The magnetization curve of the spin-(½, 3/2) XXZ two-leg ladder

Each cell n ∈ ℤ has spins aₙ and bₙ of lengths ½ and 3/2 (ħ = 1), and

H = H₀ − h Sᶻ_total, with H₀ = Σₙ [aˣₙaˣₙ₊₁ + aʸₙaʸₙ₊₁ + bˣₙbˣₙ₊₁ + bʸₙbʸₙ₊₁ + 0.5 (aᶻₙaᶻₙ₊₁ + bᶻₙbᶻₙ₊₁ + aᶻₙbᶻₙ) + aˣₙbˣₙ + aʸₙbʸₙ].

Bound M, the ground state's Sᶻ per cell, for h ≥ 0.

Bounds on energies, M and h are rounded outwards (lower ones down, upper ones up). Widths come from the printed bounds.

Let e(h) be the ground-state energy per cell. At h = 3.2, the translates of

K = aˣ₁aˣ₂ + aʸ₁aʸ₂ + bˣ₁bˣ₂ + bʸ₁bʸ₂ + 0.5 aᶻ₁aᶻ₂ + 0.5 bᶻ₁bᶻ₂ + 0.5 (aˣ₁bˣ₁ + aʸ₁bʸ₁) + 0.5 (aˣ₂bˣ₂ + aʸ₂bʸ₂) + 0.25 aᶻ₁bᶻ₁ + 0.25 aᶻ₂bᶻ₂ − 1.6 aᶻ₁ − 1.6 aᶻ₂ − 1.6 bᶻ₁ − 1.6 bᶻ₂

add up to H. The lowest sectors of K begin at −5.429 for total Sᶻ = 1 (12 states), −5.8873 for 2 (8), −5.685 for 3 (4) and −4.775 for 4 (1). So e(3.2) ≥ −5.888.

Below, L ≤ e comes in the same way from clusters of up to eight spins, with optimized weights. These are separate certificates, which are not printed, and L(3.2) = −5.63 improves on the bound from K. A matrix-product state with ⟨H₀⟩ ≤ ε and magnetization m (both rounded safely) gives e ≤ U = ε − hm, rounded up. Reversing all spins shows that M ≥ 0 for h > 0. A ground state at h is a trial state at h′, so (h′ − h)M ≤ U(h) − L(h′), and the best h′ on each side gives the last column. A cluster certificate proves M = 2 for h > 5.021.

h | ε | m | U | L | proved M
0 | −3.6596 | 0 | −3.6596 | −3.758 | within ±0.27
0.4 | −3.6311 | 0.1424 | −3.688 | −3.778 | 0 to 0.40
0.8 | −3.5442 | 0.287 | −3.7738 | −3.868 | 0.01 to 0.55
1.2 | −3.3962 | 0.4349 | −3.918 | −4.006 | 0.17 to 0.70
1.6 | −3.1844 | 0.5862 | −4.1223 | −4.207 | 0.31 to 0.84
2 | −2.9068 | 0.7403 | −4.3874 | −4.475 | 0.47 to 1.00
2.4 | −2.563 | 0.8966 | −4.7148 | −4.792 | 0.63 to 1.15
2.8 | −2.1541 | 1.0538 | −5.1047 | −5.183 | 0.78 to 1.29
3.2 | −1.6823 | 1.2111 | −5.5578 | −5.63 | 0.95 to 1.44
3.6 | −1.1502 | 1.3676 | −6.0735 | −6.133 | 1.11 to 1.58
4 | −0.558 | 1.5234 | −6.6516 | −6.714 | 1.29 to 1.70
4.4 | 0.0988 | 1.6798 | −7.2923 | −7.331 | 1.44 to 1.85
4.8 | 0.8515 | 1.8433 | −7.9963 | −8.031 | 1.66 to 1.95
5.2 | 1.625 | 2 | −8.775 | −8.775 | 2

The trial magnetization rises at every step of this grid until it saturates.

At h = 2.4, the rows 1.6 and 3.2 give (−4.207 + 4.7148)/0.8 ≤ M ≤ (−4.7148 + 5.63)/0.8. That interval depends on the cluster (a run of sites in the order a₁, b₁, a₂, …) as follows.

best of up to three clusters of each length, by the sum of both L | L(1.6) | L(3.2) | M(2.4) | width, as a part of saturation | time
a₁…b₂ | −4.63 | −5.888 | 0.10 to 1.47 | 69% | 0.07 s
b₁…b₃ | −4.346 | −5.7 | 0.46 to 1.24 | 39% | 0.3 s
a₁…b₃ | −4.294 | −5.678 | 0.52 to 1.21 | 35% | 0.5 s
b₁…b₄ | −4.219 | −5.639 | 0.61 to 1.16 | 28% | 2 s
first table (up to 8 spins) | −4.207 | −5.63 | 0.63 to 1.15 | 26% | 3 s

The rounded table can't prove an exactly flat plateau, but it limits how wide one can be. A state of magnetization M has ⟨H₀⟩ ≥ L + hM for every row of the first table. To be a ground state it must lie at or below every trial energy, which is possible only between the fields listed here for chosen values of M.

M | ⟨H₀⟩ ≥ | lowest h | highest h
0 | −3.758 | 0 | (−3.5442 + 3.758)/0.287 ≤ 0.75
1 | −2.383 | (−2.383 + 2.9068)/(1 − 0.7403) ≥ 2.01 | (−1.6823 + 2.383)/(1.2111 − 1) ≤ 3.32